A donor in a parabolic dot and a magnetic field

The confinement has ω_x = 0.1, ω_y = 0.1 and ω_z = 0.1, and B = 3 lies along z. In effective atomic units and without spin, H = ½(p + A)² + 0.005x² + 0.005y² + 0.005z² − 1/r, with A = (−1.5y, 1.5x, 0). Enclose E, the lowest level with L_z = m = −3 and even parity under z → −z, in the 3D continuum.

Bounds, including intermediate ones, are rounded outwards (lower ones down, upper ones up). Gaps and percentages come from the printed numbers.

In this sector H = H₀ − 1/r with H₀ = ½p² + 1.13ρ² + 0.005z² − 4.5, where ρ² = x² + y². Its transverse frequency is 1.5033. Its spectrum in the sector starts at E₀ = 4·1.5033 + 0.5·0.1 − 4.5 ≈ 1.563.

Dropping the harmonic terms leaves the Coulomb level n = 4, so E ≥ −1/32 − 4.5. By the diamagnetic inequality, 0.285(p + A)² − 1/r ≥ −0.5/0.57. The rest of H is at least 0.6910, so E ≥ −0.1862. The tangent 1.13ρ² ≥ 4.4335 − 4.34875/ρ² turns |m| = 3 into 0.55 and n into 1.55, so dropping the well in z, E ≥ −0.2747. Giving 0.049p² to the attraction puts its level n = 4 at −0.03125/0.098. Then H₀ − 0.049p² starts at 6.0633·√0.902 − 4.5 ≥ 1.2585. Together, E ≥ 0.9396. From above, the trial function r³ e^(−λr) with nℓ = 4f has ⟨H⟩ = 0.5λ² − 0.25λ − 4.5 + 22.6125/λ², and λ = 2.7 gives E ≤ 1.5719.

To prove E ≥ ε, show that H − ε has no negative eigenvalue. For a share t of the kinetic energy, write H − ε = [t(p² + λ²)/2 − 1/r] + W. The bracket is diagonal in the Sturmians, which are Coulomb functions with the common exponent λ and ⟨1/r⟩ = 1. Its entries are tλn − 1, with n = radial nodes + ℓ + 1, so only the first few are negative. If W ≥ 0, then W ≥ WP(PWP)⁻¹PW for any projector P (Aronszajn), and with P on a few Sturmians that leaves a finite matrix. For one function φ, with w = ⟨s, Wφ⟩ on each Sturmian s, the determinant changes sign, so that one negative eigenvalue is lifted, if ⟨φ, Wφ⟩ + Σw²/(tλn − 1) < 0. Sturmians left out of a table have w = 0.

Take t = 0.078, λ = 3 and ε = 0.971. Then H₀ − 0.039p² starts at 6.0633·√0.922 − 4.5 ≥ 1.3220. That is at least ε + tλ²/2 = 1.322, so W ≥ 0. For the single Sturmian φ with nℓ = 4f,
  Wφ = [11.064/r − 9.971 + 1.13ρ² + 0.005z²]φ.
The table has each operator's element between s and φ at λ = 1. By scaling, w is their sum with the weights −9.971/3 ≈ −3.3237, 1.13/3³ ≈ 0.041852 and 0.005/3³ ≈ 1.8519e-4, plus 11.064 for s = φ.
s (nℓ) | overlap | ρ² | z² | w | tλn − 1 | w²/(tλn − 1)
4f | 4 | 80 | 10 | 1.119 | −0.064 | −19.57
5f | −√2 | −60√2 | −15√2/2 | 1.147 | 0.17 | 7.739
6f | 0 | 40 | 5 | 1.675 | 0.404 | 6.945
6h | 0 | −8√5 | 8√5 | −0.7454 | 0.404 | 1.375
7f | 0 | −4√30/3 | −√30/6 | −0.3058 | 0.638 | 0.1466
7h | 0 | 4√15/3 | −4√15/3 | 0.2152 | 0.638 | 0.07259
The last column and ⟨φ, Wφ⟩ = 1.119 add up to −2.2 < 0. That lifts the bracket's only negative entry, so E ≥ 0.971.

Now P takes all Sturmians with n ≤ N. The upper bound is Rayleigh–Ritz's in the same shells, with its own λ, and both are checked in interval arithmetic.
N | functions | λ | t | lower | upper | gap/binding | seconds, given λ
4 | 1 | 2.8 | 0.084 | 0.973 | 1.58 | 1.2 | 0.01
5 | 2 | 3.5 | 0.063 | 0.983 | 1.34 | 0.69 | 0.01
6 | 4 | 3 | 0.074 | 1.001 | 1.17 | 0.32 | 0.01
8 | 9 | 4 | 0.049 | 1.016 | 1.080 | 0.12 | 0.01
10 | 16 | 4 | 0.0478 | 1.032 | 1.059 | 0.052 | 0.01
13 | 30 | 4 | 0.0471 | 1.0409 | 1.0471 | 0.012 | 0.02
17 | 56 | 4 | 0.047 | 1.04266 | 1.04363 | 0.0019 | 0.01
23 | 110 | 4 | 0.04701 | 1.042987 | 1.043036 | 9.4e-5 | 0.06
31 | 210 | 5 | 0.03344 | 1.04300182 | 1.04300328 | 2.8e-6 | 0.3
43 | 420 | 6 | 0.02471 | 1.043002700 | 1.043002724 | 4.6e-8 | 1
With E₀ ≈ 1.5633185513, the binding energy obeys 0.520315827 ≤ E₀ − E ≤ 0.520315852, and relative gaps use its lower end. The earlier lower bounds fall short of the best upper one by 1070% (free atom), 236% (diamagnetic inequality), 253% (tangent), 20% (shared kinetic energy) and 14% (one-function projection).

Keeping only the lowest angular momenta, at N = 23 and the same λ, with t searched afresh:
max ℓ | its weight in ψ at N = 43 (uncertified) | lower | upper
3 | 0.7786 | 0.998 | 1.26
5 | 0.1591 | 1.026 | 1.111
7 | 0.0439 | 1.0361 | 1.069
9 | 0.0128 | 1.0400 | 1.0529
11 | 0.0038 | 1.0418 | 1.0470

The best Ritz function's moments (uncertified), with the first trial's in brackets, are ⟨1/r⟩ ≈ 0.562 (0.675), ⟨ρ²⟩ ≈ 2.57 (2.74) and ⟨z²⟩ ≈ 1.66 (0.343).

Other levels, bounded the same way:
sector | level | lower | upper | level − E ≥ | ≤
m = 0, even in z | 1 | 0.34045 | 0.34051 | −0.70256 | −0.70249
m = 0, odd in z | 1 | 1.21116 | 1.21117 | 0.16815 | 0.16817
m = −1, even in z | 1 | 0.80767 | 0.80768 | −0.23534 | −0.23532

The sector's lowest level of H + gρ² is concave in g, and its slope is the mean ⟨ρ²⟩. So the chords between lower bounds at ±g and E ≤ 1.043002724 enclose that mean.
g | lower at g | lower at −g | mean ≥ | ≤
0.3 | 1.769492744 | 0.214201307 | 2.42 | 2.77
0.03 | 1.119596484 | 0.965407989 | 2.553 | 2.587
0.003 | 1.050706472 | 1.035288918 | 2.5679 | 2.5713
The magnetic moment is −dE/dB = 1.5 − 0.75⟨ρ²⟩, so it lies between −0.4285 and −0.4259.